The C6–C1 spin correlation in 3-aminophenol from density matrices under an energy cap

3-Aminophenol, C₆H₇NO, is the planar ring C(OH)–CH–C(NH₂)–CH–CH–CH, numbered 1 to 6 in that order, with O7 on C1 and N8 on C3. The ring atoms lie on a circle in the yz plane, with z pointing from its centre to C1 and numbers increasing from +z towards +y, and outside bonds are radial (120° angles within substituents, O–H turned towards the next ring atom). It has C1–C2 = 1.41, C2–C3 = 1.41, C3–C4 = 1.41, C4–C5 = 1.39, C5–C6 = 1.40, C6–C1 = 1.40, C1–O7 = 1.35, C3–N8 = 1.38, O–H = 0.97, C–H = 1.09 and N–H = 1.01 Å. Ĥ is the Coulomb Hamiltonian of 10 π electrons (48 more are frozen) in 8 orbitals: π₁² π₂² π₃² π₄² π₅² of Hartree–Fock (RHF) in cc-pVDZ, and the 3 virtual π combinations closest to the STO-3G space. Its rounded integrals define a finite-basis problem, not the continuum one. Energies are in mEh, with totals counted from E(RHF) = −360.617 Eh. The Fock levels are π₁ −582 (61% on O7), π₂ −516 (38% on N8), π₃ −424 (32% on N8), π₄ −316 (42% on C2), π₅ −277 (32% on C6), π₆ 250 (36% on C5), π₇ 268 (34% on C3) and π₈ 478. Percentages are uncertified weights of orbitals on atoms and, below, of vectors in excitations i → a of the RHF determinant (only the largest are listed).

ψ is the lowest of 1176 ¹A′ states (in Cs), and A is the C6–C1 spin correlation, the scalar product of the π spins on the two atoms. Operators are projected on these states. Atomic orbitals are the valence STO-3G functions, projected on the active orbitals and Löwdin-orthogonalized. Enclose ⟨A⟩ in ψ by semidefinite programs over the 1108 elements of the one- and two-electron density matrices, given the electron number N, the spin S and an upper bound U on the energy. Bounds are rounded outwards. Widths are taken from the printed bounds; other table entries, intermediate steps and diagnostics use unrounded values.

On the ¹A′ states, verified factorizations give A₋ = −0.75 ≤ A ≤ A₊ = 0.25. Every state has ⟨O†O⟩ ≥ 0 for O ~ aa (D), a†a† (Q) and a†a (G), and ⟨O†O + OO†⟩ ≥ 0 for aaa (T1). For O ~ a†a that keep its spin and spatial symmetry, the eigenstate ψ also obeys 28 Brillouin equations ⟨[Ĥ, O]⟩ = 0 (B) and, being the lowest, stability, ⟨[O†, [Ĥ, O]]⟩ ≥ 0 (St). So ⟨A⟩ lies between the extremes of A over all density matrices that pass these tests and have ⟨Ĥ⟩ ≤ U; no gap is needed. With U = −61.44, from full CI, verified dual solutions give these intervals, whose widths are in units of 0.0665, the distance from RHF's −0.1461 to the uncertified true −0.2126:
conditions | largest block | seconds | energy ≥ | ⟨A⟩ | width
D and occupations ≤ 2 | 36 | 3.1 | −3806 | [−4.51, 3.01] | 110
DQ | 36 | 6.0 | −275 | [−0.89, 0.28] | 18
DQG | 64 | 11 | −73 | [−0.34, −0.10] | 3.6
DQG + B | 64 | 12 | −73 | [−0.32, −0.12] | 3.0
DQG + T1 | 168 | 39 | −64.1 | [−0.28, −0.15] | 2.0
DQG + T1 + B | 168 | 40 | −64.1 | [−0.262, −0.167] | 1.4

B removes 17% of the DQG width. It cannot raise the energy bound, since the relaxed set is closed under orbital rotations. T1 takes the distance from that bound to U from 11.56 to 2.66, for which a square-root law predicts a width of 0.24×√(2.66/11.56) ≈ 0.12; it is 0.13. Keeping occupations between 0 and 2, DQG + B gives [−0.33, −0.10] without D, [−0.36, −0.06] without Q and [−0.88, 0.28] without G.

On states of this N and S, with the squares O†O sorted by O's spin, the DQG certificates read, with rounded multipliers, A + 0.34 ⪰ 0.00540(U − Ĥ) + squares, whose mean in ψ includes 39% from triplet G, 34% from singlet G and 10% from singlet D; and −0.10 − A ⪰ 0.00568(U − Ĥ) + squares, whose mean in ψ includes 31% from triplet G, 30% from singlet G and 20% from triplet Q. DQG's extreme one-electron density matrices (uncertified) differ most in:
element | at the minimum | in ψ | at the maximum
π₅–π₆ | −0.123 | 0.001 | 0.124
π₄–π₇ | −0.099 | 0.004 | 0.111
π₃–π₆ | −0.053 | 0.007 | 0.069
π₅–π₇ | 0.077 | 0.040 | −0.005
The minimum has |⟨[Ĥ, O]⟩| = 52 for the rotation of π₅ into π₆, and a violated doublet T1 condition, led by a(π₄) a(π₄) a(π₈). The maximum has |⟨[Ĥ, O]⟩| = 44 for the rotation of π₅ into π₆, and a violated doublet T1 condition, led by a(π₄) a(π₄) a(π₈).

Looser caps give these intervals, beside the extremes over genuine states under the same cap:
cap U | all ¹A′ states (uncertified) | DQG | DQG + B | DQG + B + St
none | – | [A₋, A₊] | [A₋, A₊] | [A₋, A₊]
0 (RHF) | [−0.50, 0.04] | [−0.52, 0.07] | [−0.46, 0.05] | [−0.46, 0.05]
−57.7 (CISD) | [−0.28, −0.14] | [−0.36, −0.08] | [−0.33, −0.10] | [−0.33, −0.10]
−61.44 (full CI) | [−0.2161, −0.2092] | [−0.34, −0.10] | [−0.32, −0.12] | [−0.32, −0.12]

The RHF value, −0.1461, is first excluded by DQG + T1, and DQG + T1 + B proves that correlation in this space lowers ⟨A⟩ by 0.020 to 0.116. ⟨A⟩ is negative, as DQG is the first to prove.